TM gap above band 5 of a square photonic crystal of round rods, with plane group p4

Light in the plane of an infinite crystal obeys −∇²E = (2πν)² εE, for the field perpendicular to the plane, where ν is 1 over the vacuum wavelength. The cell is spanned by perpendicular vectors of length 1. With centres in fractional coordinates, ε = 12 in discs of radius 0.04 centred at (1/4, 0.4), (0.4, 3/4), (0.6, 1/4) and (3/4, 0.6); ε = 12 in a disc of radius 0.09 centred at (0, 0); and ε = 1 elsewhere. Bound max ν₅(k) and min ν₆(k) over the Brillouin zone.

Bounds, including that on |k|, are rounded outwards (lower ones down, upper ones up). So are the percentages that bound gap/midgap, which come from the printed bounds on ν.

Wave vectors are listed in the reciprocal basis, so exp(2πi G·r) is periodic for integers G = (h, j), and |G|² = h² + j². The discs fill f = 4×π×0.04² ≈ 0.02011 and π×0.09² ≈ 0.02545 of the cell. So ε has mean 1.501 and Fourier coefficients 11 × Σ f F S, where F = 2J₁(x)/x at x = 2π|G| × radius, and S is the mean of exp(−2πi G·r) over the centres. These are the first few, with each entry calculated from unrounded values:

G | G² | x | F | S | coefficient
(1, 0) | 1 | 0.25, 0.57 | 0.992, 0.961 | −0.405, 1 | 0.180
(1, 1) | 2 | 0.36, 0.80 | 0.984, 0.922 | 0, 1 | 0.258
(2, 0) | 4 | 0.50, 1.13 | 0.969, 0.848 | −0.345, 1 | 0.163
(2, 1) | 5 | 0.56, 1.26 | 0.961, 0.813 | −0.071, 1 | 0.212
(1, 2) | 5 | 0.56, 1.26 | 0.961, 0.813 | 0.880, 1 | 0.415
(2, 2) | 8 | 0.71, 1.60 | 0.938, 0.713 | −0.309, 1 | 0.135
(3, 0) | 9 | 0.75, 1.70 | 0.931, 0.681 | 0.155, 1 | 0.222

Write [g] for a function's matrix in the kept plane waves. Ritz's method, with [ε], gives upper bounds. By Cauchy–Schwarz, multiplication by a positive g is at least the operator that is [1/g]⁻¹ on those waves and 0 on the rest. Apply that to g = c − ε, with a constant c > 12. The omitted waves then decouple and see ε = c. So replacing [ε] by c − [1/g]⁻¹ gives lower bounds, so long as each omitted wave has |k + G|² ≥ cν².

Symmetry and time reversal leave 1/4 of the zone, a triangle with corners Γ = (0, 0), M = (1/2, 1/2) and M′ = (1/2, −1/2). There |k| ≤ 0.708, so c = (least omitted |G| − 0.708)²/1.21², rounded down, serves up to ν = 1.21. Where a coarse search puts the edges:

waves | next G² | c | ν₅ at M | ν₆ at X = (1/2, 0) | time
13 | 5 | 1.59 | ≤ 1.093, no lower bound | ≤ 1.072, no lower bound | 4 ms
45 | 16 | 7.4 | ≤ 0.988, no lower bound | ≤ 1.056, no lower bound | 7 ms
137 | 45 | 24.5 | [0.888, 0.954] | [1.000, 1.032] | 45 ms
349 | 113 | 67.2 | [0.9345, 0.9430] | [1.0209, 1.0261] | 0.4 s

With 349 waves, the symmetry points and corners have:

k | vacuum ν² | ν₅ | ν₆
Γ | 0, 1 (×4), 2 (×4) | [0.861, 0.868] | [1.089, 1.099]
X = (1/2, 0) | 1/4 (×2), 5/4 (×4) | [0.893, 0.901] | [1.020, 1.027]
M | 1/2 (×4), 5/2 (×8) | [0.934, 0.943] | [1.111, 1.122]

The quadratic form is convex in k. So on a triangle, the top Ritz value in the centre's five lowest states is greatest at a corner, and bounds ν₅ from above. Five triangles give ν₅ ≤ 0.976:

corners | its ν there
Γ, (1/4, 1/4), (1/2, 0) | 0.918, 0.949, 0.960
Γ, (1/2, 0), (1/4, −1/4) | 0.940, 0.926, 0.951
(1/4, −1/4), (1/2, −1/4), M′ | 0.945, 0.937, 0.964
(1/4, −1/4), (1/2, 0), (1/2, −1/4) | 0.936, 0.915, 0.940
(1/4, 1/4), M, (1/2, 0) | 0.946, 0.976, 0.954

For ν₆, take the lower-bound form, replace it by its tangent in k at the centre, and add a large penalty, of rank five, on its own five lowest states there. The least eigenvalue is then at most ν₆², and concave in k, so it's least at a corner. Five triangles give ν₆ ≥ 0.972:

corners | its ν there
Γ, (1/4, 0), (1/4, −1/4) | 1.065, 1.040, 1.035
Γ, M, (1/2, 0) | 0.972, 1.053, 0.991
(1/4, −1/4), (1/2, −1/4), M′ | 1.050, 1.068, 1.100
(1/4, −1/4), (1/2, 0), (1/2, −1/4) | 1.055, 0.980, 1.069
(1/4, 0), (1/2, 0), (1/4, −1/4) | 1.044, 0.988, 1.057

Now bisect the worst cell repeatedly, each half keeping its parent's bound if that is better.

triangles | max ν₅ ≤ | min ν₆ ≥ | gap/midgap ≥ | time
1 + 1 | 1.134 | 0.816 | not proved | 0.1 s
5 + 5 | 0.976 | 0.972 | not proved | 0.7 s
20 + 20 | 0.946 | 1.016 | 7.1% | 2.5 s
80 + 80 | 0.943 | 1.020 | 7.8% | 9.5 s

So 0.943 < ν < 1.020 has no TM mode. Conversely ν₅ ≥ 0.9345 at M and ν₆ ≤ 1.0261 at X = (1/2, 0), which encloses both edges and limits the ratio to 9.4%. Before rounding, the cutoff's uncertainty in those two levels makes up nearly all of the enclosures' combined width. Those two Ritz states hold 62% and 34% of their electric energy where ε = 12.

TE modes fill this gap: band 4 runs from below 0.696 at M to above 1.022 at X = (1/2, 0) and band 5 runs from below 0.977 at Γ to above 1.171 at M.

With 145 waves and other sizes:

radius | max ν₅ | min ν₆
0.025, 0.075 | [0.972, 1.099] | [1.053, 1.088]
0.035, 0.085 | [0.891, 0.999] | [1.007, 1.054]
0.045, 0.095 | [0.815, 0.904] | [0.952, 1.003]
0.055, 0.105 | [0.751, 0.815] | [0.892, 0.943]